The best shape of cluster for the ionic Hubbard model on the plaquette ladder at n = 1

Spin-½ electrons move on an infinite one-dimensional lattice with sites A, B, C and D in each cell. Each cell's bonds, with the far end's cell offset in brackets, are of three types:
  α (in plaquettes): A–B, C–D, with t = 1
  β (in plaquettes): A–C, B–D, with t = 1
  γ (between plaquettes): B–A(1), D–C(1), with t = 0.3
Each site has three bonds.

  H = −Σ_bonds t T_ij + Σ_sites [(U/2) q_i² + ε q_i],

with T_ij = Σ_σ (c†_iσ c_jσ + h.c.) and q_i = n_i − 1. Here U = 2; ε = −0.5 on A and D; ε = 0.5 on B and C. There is n = 1 electron per site, and e is the ground-state energy per site.

Which of these clusters of five sites gives the highest lower bound on e? Sites are named by position, so B1 is site B of cell 1.
  (a) B0 D0 C1 D1 C2
  (b) B0 A1 B1 C1 A2
  (c) A0 B0 D0 A1 B1
  (d) A0 B0 A1 B1 C1
  (e) A0 B0 C0 A1 C1
  (f) A0 B0 D0 A1 C1
  (g) B0 C0 D0 A1 C1
  (h) A0 B0 C0 D0 A1
  (i) A0 B0 C0 D0 C1

Bounds are rounded outwards (lower ones down, upper ones up). Gaps come from the printed numbers.

Averaging a ground state over the lattice's symmetries keeps its energy and gives equivalent terms equal means. The equivalent sites are A ~ D and B ~ C. So if a cluster operator h has the same total coefficient, for each type of term, as one cell of H − μ Σ q_i, then 4e = ⟨h⟩, which is at least the lowest level λ of h over all sectors of particle number and Sᶻ. Each bound has its own best μ, and a cluster's means refer to a mixture of the lowest states of h with the right density. A cell has two α bonds, two β bonds and two γ bonds, so with the sites numbered as listed, equal weights are:
cluster | bonds | shape | weight of a bond (α, β, γ) | of a site (A, B)
(a) | α 34, β 12, γ 23 45 | path | 2, 2, 1 | 1, 2/3
(b) | α 23, β 24, γ 12 35 | tree | 2, 2, 1 | 1, 2/3
(c) | α 12 45, β 23, γ 24 | tree | 1, 2, 2 | 2/3, 1
(d) | α 12 34, β 35, γ 23 | tree | 1, 2, 2 | 1, 2/3
(e) | α 12, β 13 45, γ 24 | path | 2, 1, 2 | 1, 2/3
(f) | α 12, β 23 45, γ 24 35 | 4-ring, one dangling site | 2, 1, 1 | 2/3, 1
(g) | α 23, β 13 45, γ 14 35 | 4-ring, one dangling site | 2, 1, 1 | 1, 2/3
(h) | α 12 34, β 13 24, γ 25 | 4-ring, one dangling site | 1, 1, 2 | 2/3, 1
(i) | α 12 34, β 13 24, γ 45 | 4-ring, one dangling site | 1, 1, 2 | 1, 2/3

Upper bounds come from trial states. Uncorrelated sites, filled at random so as to minimize just the on-site terms, have energy 0. A Hartree–Fock state (local spins up to 0.28, hardly any net spin) gives e ≤ −0.7244. Matrix-product states of bond dimension 16, 40 and 100 give e ≤ −0.7482, −0.7577 and −0.7610. A gap is the distance from a lower bound to −0.7610, relative to the energy 0.7610 gained over the uncorrelated sites.

Each bound is at its best μ. N lists the particle numbers in one optimal mixture, with uncertified probabilities.
cluster | equal weights | optimized weights | gap | N | seconds
(a) | −1.6585 | −1.6125 | 112% | 4 (0.27), 5 (0.60), 6 (0.13) | 0.2
(b) | −1.2401 | −1.0903 | 43% | 4 (0.19), 5 (0.76), 6 (0.05) | 0.3
(c) | −1.2912 | −1.0902 | 43% | 4 (0.06), 5 (0.75), 6 (0.19) | 0.3
(d) | −1.2912 | −1.0902 | 43% | 4 (0.19), 5 (0.75), 6 (0.06) | 0.3
(e) | −1.2976 | −1.1857 | 56% | 4 (0.16), 5 (0.84) | 0.2
(f) | −1.2810 | −1.0885 | 43% | 5 (0.86), 6 (0.14) | 0.2
(g) | −1.2810 | −1.0885 | 43% | 4 (0.14), 5 (0.86) | 0.3
(h) | −0.8880 | −0.8630 | 13% | 5 (0.85), 6 (0.15) | 0.2
(i) | −0.8880 | −0.8630 | 13% | 4 (0.15), 5 (0.85) | 0.3

Clusters (h) and (i) tie for best either way. Here a cluster with more bonds always gives the better optimized bound.

The weights of (a), at μ = 0.55, round to
  h = −2 T_34 − 2 T_12 − 0.4 T_23 − 0.2 T_45 + 1.21 q_2² + 0.79 q_4² + 0.78 q_1² + 1.22 q_3² − 1.38 q_2 − 0.72 q_4 − 0.38 q_1 + 0.28 q_3.
With 0, 1, 2, … electrons the lowest levels are about 6.20, 2.13, −1.27, −4.10, −6.450, −6.450, −6.449, −5.21, −3.47, −1.18, 1.80. The proved minimum gives e ≥ −6.4498/4 ≥ −1.6125.

For (h), at μ = 0.04, h is the sum over rows of the coefficient times the average of the operators.
operators | equal share | mean at equal shares (uncertified) | optimized coefficient, rounded
T_ij on α bonds, total −2:
  T_12 | 1/2 | 0.80 | −1.22
  T_34 | 1/2 | 1.09 | −0.78
T_ij on β bonds, total −2:
  T_13 | 1/2 | 1.09 | −0.78
  T_24 | 1/2 | 0.80 | −1.22
q_i² on A and D, total 2:
  q_1² | 1/3 | 0.34 | 0.9
  q_4² | 1/3 | 0.34 | 0.91
  q_5² | 1/3 | 0.31 | 0.19
q_i² on B and C, total 2:
  q_2² | 1/2 | 0.37 | 1.58
  q_3² | 1/2 | 0.37 | 0.42
q_i on A and D, total −1.08:
  q_1 | 1/3 | 0.14 | −0.56
  q_4 | 1/3 | 0.14 | −0.56
  q_5 | 1/3 | 0.22 | 0.04
q_i on B and C, total 0.92:
  q_2 | 1/2 | −0.16 | 0.72
  q_3 | 1/2 | −0.17 | 0.2
The terms that leave no choice add −0.6 T_25.
The levels are about 4.16, 0.95, −1.79, −2.77, −3.22, −3.452, −3.452, −2.97, −2.20, 0.34, 3.84. The proved minimum gives e ≥ −3.4521/4 ≥ −0.8631. A separate certificate, not shown, has less rounded coefficients, and its own minimum over all particle numbers gives −0.8630. Equal weights let ⟨T_13⟩ exceed ⟨T_24⟩ by 0.29, and the optimum brings both to about 0.95.

The gap 0.1020 of (h) splits among the terms of H by the difference of their uncertified means:
term | coefficient per site | mean in the bound | in the best trial state | part of the gap
T_ij on α bonds | −0.5 | 0.9474 | 0.9918 | −0.022
T_ij on β bonds | −0.5 | 0.9474 | 0.8715 | 0.038
T_ij on γ bonds | −0.15 | 1.2782 | 0.5033 | 0.116
q_i² on A and D | 0.5 | 0.3275 | 0.3235 | −0.002
q_i² on B and C | 0.5 | 0.3753 | 0.3235 | −0.026
q_i on A and D | −0.25 | 0.1505 | 0.1548 | −0.001
q_i on B and C | 0.25 | −0.1505 | −0.1548 | −0.001

Two shapes can share H, each adding its own λ. Pairing (h) with (g) gives −0.8536, with (f) −0.8551, with (i) −0.8567, with (d) −0.8616 and with (b) −0.8616, and pairing it with (a), (c) or (e) gains nothing at this precision.

Result: −0.8536 ≤ e ≤ −0.7610, a gap of 12%. The lower bound comes from pairing (h) with (g), by a separate certificate that is not shown. The best mean-field energy found, −0.7244, is too high by 0.0366 to 0.1292.

With U set to zero, the optimized bounds become (a) −2.0763, (b) −1.5298, (c) −1.5298, (d) −1.5298, (e) −1.6521, (f) −1.5298, (g) −1.5298, (h) −1.3515 and (i) −1.3515, so the lead is unchanged.